The best shape of cluster for the Hubbard model on the dice lattice at n = 1

Spin-½ electrons move on an infinite two-dimensional lattice with sites A, B and C in each cell. Each cell's bonds, with the far end's cell offset in brackets, are A–B, B–A(1,0), C–A(1,0), B–A(0,1), C–A(0,1), C–A(1,1). Coordination numbers are 6 for A, and 3 for B and C.

  H = −Σ_bonds t T_ij + Σ_sites (U/2) q_i²,

with T_ij = Σ_σ (c†_iσ c_jσ + h.c.) and q_i = n_i − 1. Here t = 1 and U = 2. There is n = 1 electron per site, and e is the ground-state energy per site.

Which of these clusters of five sites gives the highest lower bound on e? Sites are named by position, so B10 is site B of cell (1,0).
  (a) A00 B00 A01 B01 A10
  (b) A00 B00 C00 A01 B01
  (c) A01 B01 A10 B10 A11
  (d) B00 C00 A01 B10 A11
  (e) B01 C01 C10 A11 B11
  (f) A00 B00 C00 A01 A10
  (g) B00 C00 A01 B01 A10

Bounds are rounded outwards (lower ones down, upper ones up). Gaps come from the printed numbers.

Averaging a ground state over the lattice's symmetries keeps its energy and gives equivalent terms equal means. The equivalent sites are B ~ C. So if a cluster operator h has the same total coefficient, for each type of term, as one cell of H, then 3e = ⟨h⟩, which is at least the lowest level λ of h over all sectors of particle number and Sᶻ. Particle–hole symmetry makes a chemical potential unnecessary. A cluster's means refer to the lowest state of h, or to a mixture if there are several. A cell has six bonds, so with the sites numbered as listed, equal weights are:
cluster | bonds | shape | weight of a bond | of a site (A, B)
(a) | 12 23 25 34 | tree | 3/2 | 1/3, 1
(b) | 12 24 34 45 | tree | 3/2 | 1/2, 2/3
(c) | 12 25 34 45 | path | 3/2 | 1/3, 1
(d) | 13 23 25 45 | path | 3/2 | 1/2, 2/3
(e) | 14 24 34 45 | star | 3/2 | 1, 1/2
(f) | 12 24 25 34 35 | 4-ring, one dangling site | 6/5 | 1/3, 1
(g) | 13 15 23 25 34 | 4-ring, one dangling site | 6/5 | 1/2, 2/3

Upper bounds come from trial states. Uncorrelated sites, filled at random so as to minimize just the on-site terms, have energy 0. A Hartree–Fock state (local spins up to 0.31, a net spin of 0.17 per site) gives e ≤ −1.0891. Separate strips holding 5/6 of the bonds, in matrix-product states of bond dimension 50, give e ≤ −0.9799. A gap is the distance from a lower bound to −1.0891, relative to the energy 1.0891 gained over the uncorrelated sites.

N lists the particle numbers in one optimal mixture, with uncertified probabilities.
cluster | equal weights | optimized weights | gap | N | seconds
(a) | −2.1798 | −1.8886 | 73% | 4 (0.117), 5 (0.765), 6 (0.118) | 0.2
(b) | −2.2053 | −1.9301 | 77% | 4 (0.12), 5 (0.76), 6 (0.12) | 0.1
(c) | −2.2844 | −2.2039 | 102% | 4 (0.113), 5 (0.773), 6 (0.114) | 0.1
(d) | −2.3036 | −2.2124 | 103% | 4 (0.005), 5 (0.990), 6 (0.005) | 0.1
(e) | −1.7038 | −1.7038 | 56% | 5 | <0.1
(f) | −1.8102 | −1.6305 | 50% | 4 (0.078), 5 (0.845), 6 (0.077) | <0.1
(g) | −1.8346 | −1.6457 | 51% | 4 (0.063), 5 (0.874), 6 (0.063) | 0.1

Cluster (f) is best after optimization, while with equal weights (e) is best. Here a cluster with more bonds always gives the better optimized bound. Reweighting helps (a) most, by 0.2912.

The weights of (d) round to
  h = −1.83(T_13 + T_45)/2 − 4.17(T_23 + T_25)/2 + (q_3² + q_5²)/2 − 0.08(q_1² + q_4²)/2 + 2.08 q_2².
With 0, 1, 2, … electrons the lowest levels are about 3.00, −1.41, −4.70, −5.74, −6.638, −6.637, −6.638, −5.74, −4.70, −1.41, 3.00. The proved minimum gives e ≥ −6.6380/3 ≥ −2.2127. A separate certificate, not shown, has less rounded coefficients, and its own minimum over all particle numbers gives −2.2124.

The weights of (g) round to
  h = −3.03(T_13 + T_23)/2 − 2.84(T_15 + T_25)/2 − 0.13 T_34 + 0.63 q_3² + 0.37 q_5² + 2.04(q_1² + q_2²)/2 − 0.04 q_4².
The levels are about 3.00, −0.72, −4.09, −4.62, −4.938, −4.937, −4.938, −4.62, −4.09, −0.72, 3.00. The proved minimum gives e ≥ −4.9379/3 ≥ −1.6460. A separate certificate with less rounded coefficients gives −1.6457.

For (f), h is the sum over rows of the coefficient times the average of the operators.
operators | equal share | mean at equal shares (uncertified) | optimized coefficient, rounded
T_ij, total −6:
  T_12 | 1/5 | 1.68 | −0.22
  T_24, T_25 | 2/5 | 0.71 | −3.05
  T_34, T_35 | 2/5 | 1.19 | −2.73
q_i² on A, total 1:
  q_1² | 1/3 | 0.39 | −0.07
  q_4², q_5² | 2/3 | 0.33 | 1.07
q_i² on B and C, total 2:
  q_2² | 1/2 | 0.41 | 1.24
  q_3² | 1/2 | 0.39 | 0.76
The levels are about 3.00, −0.70, −4.03, −4.57, −4.890, −4.892, −4.890, −4.57, −4.03, −0.70, 3.00. The proved minimum gives e ≥ −4.8918/3 = −1.6306. A separate certificate with less rounded coefficients gives −1.6305. Equal weights let ⟨T_12⟩ exceed ⟨T_24⟩ by 0.97, and the optimum brings both to about 0.98.

The gap 0.5414 of (f) splits among the terms of H by the difference of their uncertified means:
term | coefficient per site | mean in the bound | in the best trial state | part of the gap
T_ij | −2 | 0.9817 | 0.7260 | 0.511
q_i² on A | 1/3 | 0.3138 | 0.4716 | 0.053
q_i² on B and C | 2/3 | 0.3424 | 0.3084 | −0.023

Two shapes can share H, each adding its own λ. Pairing (f) with (e) gives −1.6045 and with (g) −1.6273, and pairing it with (a), (b), (c) or (d) gains nothing at this precision.

Result: −1.6045 ≤ e ≤ −1.0891, a gap of 47%. The lower bound comes from pairing (f) with (e), by a separate certificate that is not shown.

With U tripled, the optimized bounds become (a) −1.2541, (b) −1.3391, (c) −1.4963, (d) −1.5192, (e) −1.2217, (f) −1.0985 and (g) −1.1358, so the lead is unchanged.